Bounds on the spin states of a linear bridge between formally t₂g³ and t₂g⁴ ions

The cluster has eight orbitals and 11 electrons, with model parameters in eV:
- ion A: orbitals xz, yz and xy at ε = −7.8, with yz raised by 0.5; U = 5, J = 0.8
- ligand L: orbitals x and y at ε = −6; U = 4, J = 1.2
- ion B: orbitals xz, yz and xy at ε = −10.9, with yz raised by 0.5; U = 5, J = 0.8
Each atom has Σ εᵢnᵢ + U Σ nᵢ↑nᵢ↓, plus Kanamori's (U − 5J/2)nᵢnⱼ − 2J Sᵢ·Sⱼ + J(c†ᵢ↑c†ᵢ↓cⱼ↓cⱼ↑ + h.c.) for each pair of its orbitals. The hopping −t Σσ (c†ᵢσ cⱼσ + h.c.) has t = 0.7 for A(xz)–L(x), A(yz)–L(y), B(xz)–L(x) and B(yz)–L(y).

E(S) is this finite model's lowest energy with total spin S, measured from −50.6 eV, the rounded minimum without hopping. Which spin is lowest, and how much of the Hilbert space does a proof need?

Bounds are rounded outwards (lower ones down, upper ones up, after a tiny safety margin that can shift even round values). Unless stated otherwise, differences and percentages come from the printed numbers.

Write n(s) for an atom with n electrons and spin s. The atomic multiplets used below are
- A: 2(1) at −13 and −12.5; 3(3/2) at −15.1; 3(1/2) at −12.7; 4(1) at −11.1 and −10.6
- L: 2(1) at −11.6; 2(0) at −9.2; 3(1/2) at −12; 4(0) at −12
- B: 4(1) at −23.5; 4(0) at −21.9; 5(1/2) at −20 and −19.5; 6(0) at −13.4

Sort the states of spin S into classes by the multiplet on each atom. If a state's parts have lengths xₖ, then ⟨H⟩ ≥ Σ fₖxₖ² − 2Σ τₖₗxₖxₗ, where fₖ is class k's atomic energy and τₖₗ, for l < k, is the norm of the hopping between two classes. So this comparison matrix's lowest eigenvalue bounds E(S) from below. H also conserves the parity of the electron count in each of {A(xz), L(x), B(xz)}, {A(yz), L(y), B(yz)}, A(xy) and B(xy), so each parity sector can have its own matrix, and E(S) is at least the least of their bounds. Numerically a lowest state lies in (even, even, odd, even) for S = 1/2, 3/2 and 5/2. There the matrix has 101 classes for S = 1/2, 55 classes for S = 3/2 and nine classes for S = 5/2, of which the table lists the main ones.

class | A L B | f | τ to earlier rows, S = 1/2 | τ to earlier rows, S = 3/2 | τ to earlier rows, S = 5/2 | x² at the bound, S = 1/2 | true weight
1 | 3(3/2) 4(0) 4(1) | 0 | – | – | – | 0.862 | 0.888
2 | 3(3/2) 4(0) 4(0) | 1.6 | no such state | – | no such state | – | –
3 | 3(1/2) 4(0) 4(1) | 2.4 | – | – | no such state | 0.010 | <10⁻⁵
4 | 3(3/2) 3(1/2) 5(1/2) | 3.5 | 0.700 to 1 | 0.700 to 1, 0.700 to 2 | 0.700 to 1 | 0.033 | 0.034
5 | 3(3/2) 3(1/2) 5(1/2) | 4 | 0.700 to 1 | 0.700 to 1, 0.700 to 2 | 0.700 to 1 | 0.026 | 0.026
6 | 4(1) 3(1/2) 4(1) | 4 | 0.700 to 1, 0.700 to 3 | 0.700 to 1, 0.700 to 3 | 0.700 to 1 | 0.033 | 0.026
7 | 4(1) 3(1/2) 4(1) | 4.5 | 0.700 to 1, 0.700 to 3 | 0.700 to 1, 0.700 to 3 | 0.700 to 1 | 0.026 | 0.021
8 | 4(1) 3(1/2) 4(0) | 5.6 | – | 0.700 to 2 | no such state | 0.00009 | 0.00002
9 | 2(1) 4(0) 5(1/2) | −13 − 12 − 19.5 + 50.6 = 6.1 | 0.808 to 5 | 0.808 to 5 | no such state | 0.0005 | 0.0004
10 | 2(1) 4(0) 5(1/2) | −12.5 − 12 − 20 + 50.6 = 6.1 | 0.808 to 4 | 0.808 to 4 | no such state | 0.0007 | 0.0006
11 | 4(1) 2(1) 5(1/2) | −11.1 − 11.6 − 19.5 + 50.6 = 8.4 | 0.404 to 5, 0.700 to 6, 0.606 to 8 | 0.700 to 5, 0.700 to 6, 0.606 to 8 | 0.700 to 5, 0.700 to 6 | 0.0007 | 0.0003
12 | 4(1) 2(1) 5(1/2) | −10.6 − 11.6 − 20 + 50.6 = 8.4 | 0.404 to 4, 0.700 to 7 | 0.700 to 4, 0.700 to 7 | 0.700 to 4, 0.700 to 7 | 0.0007 | 0.0003
13 | 4(1) 2(0) 5(1/2) | 10.3 | 0.572 to 4, 0.606 to 6, 0.350 to 8 | 0.572 to 4, 0.606 to 6, 0.350 to 8 | no such state | 0.0005 | 0.0004
14 | 3(3/2) 2(1) 6(0) | 10.5 | 0.700 to 4, 0.700 to 5 | 0.700 to 4, 0.700 to 5 | 0.700 to 4, 0.700 to 5 | 0.0005 | 0.0005
the rest | … | … | … | … | … | 0.006 | 0.002

With their entries unrounded, the whole matrices' lowest eigenvalues are at least −0.5183, −0.5642 and −0.4626. Next, keep all states below a cut in f. Alone they give an upper bound. Keeping their coupling to the rest, whose own block is replaced by floors from its comparison matrix, gives a lower bound. For S = 1/2 the cuts keep 3, 18, 167, 468 and 797 of 1008 states. The last row is a verified diagonalization, and the others took 9.1 s in all.

method | E(1/2) | E(3/2) | E(5/2)
classes by charge alone | ≥ −0.7174 | ≥ −0.6918 | ≥ −0.5081
classes by multiplet | ≥ −0.7052 | ≥ −0.8233 | ≥ −0.5033
classes by multiplet and parity | ≥ −0.5183 | ≥ −0.5642 | ≥ −0.4626
cut at 1 eV | [−0.519, 0.001] | [−0.565, 0.001] | [−0.463, 0.001]
cut at 3 eV | [−0.519, 0.001] | [−0.565, 0.001] | [−0.463, 0.001]
cut at 6 eV | [−0.5182, −0.4466] | [−0.5052, −0.4455] | [−0.4626, −0.4438]
cut at 10 eV | [−0.4881, −0.4571] | [−0.4760, −0.4560] | [−0.4626, −0.4542]
cut at 16 eV | [−0.4840, −0.4832] | [−0.4759, −0.4755] | [−0.4626, −0.4625]
all states | [−0.48383, −0.48382] | [−0.47583, −0.47582] | [−0.46255, −0.46254]

For S = 1/2 the multiplet bound in the sector shown misses the last row's upper end by 0.03448 eV, or 7.1% of |E(1/2)|, which measures the gain from hopping. Making the true state's couplings between classes all negative accounts for 3% of the unrounded slack; that part is interference around loops of classes. Finer classes needn't help: for S = 3/2, splitting the charge classes by multiplet lowers the bound. The ground state is a doublet, and the quartet is 7.99 to 8.01 meV higher. Given its upper bound, the rows down to the cut at 10 eV already exclude the other spins shown. Comparing the bounds by multiplet and parity with each other would wrongly favour S = 3/2. Successive intervals from S = 1/2 are in the ratio 1 : 1.66, where a Heisenberg coupling gives 1 : 5/3 and pure double exchange gives equal ones.

With every hopping scaled, the bound by multiplet and parity and a numerical eigenvector give these brackets.

factor | E(1/2) | E(3/2) | E(5/2) | width/|E(1/2)|
0.25 | [−0.03095, −0.03082] | [−0.03116, −0.03078] | [−0.03073, −0.03072] | 0.42%
0.5 | [−0.1248, −0.1227] | [−0.1281, −0.1222] | [−0.12130, −0.12129] | 1.7%
1.5 | [−1.267, −1.066] | [−1.403, −1.030] | [−0.97400, −0.97399] | 19%
2 | [−2.535, −1.851] | [−2.622, −1.755] | [−1.60678, −1.60677] | 37%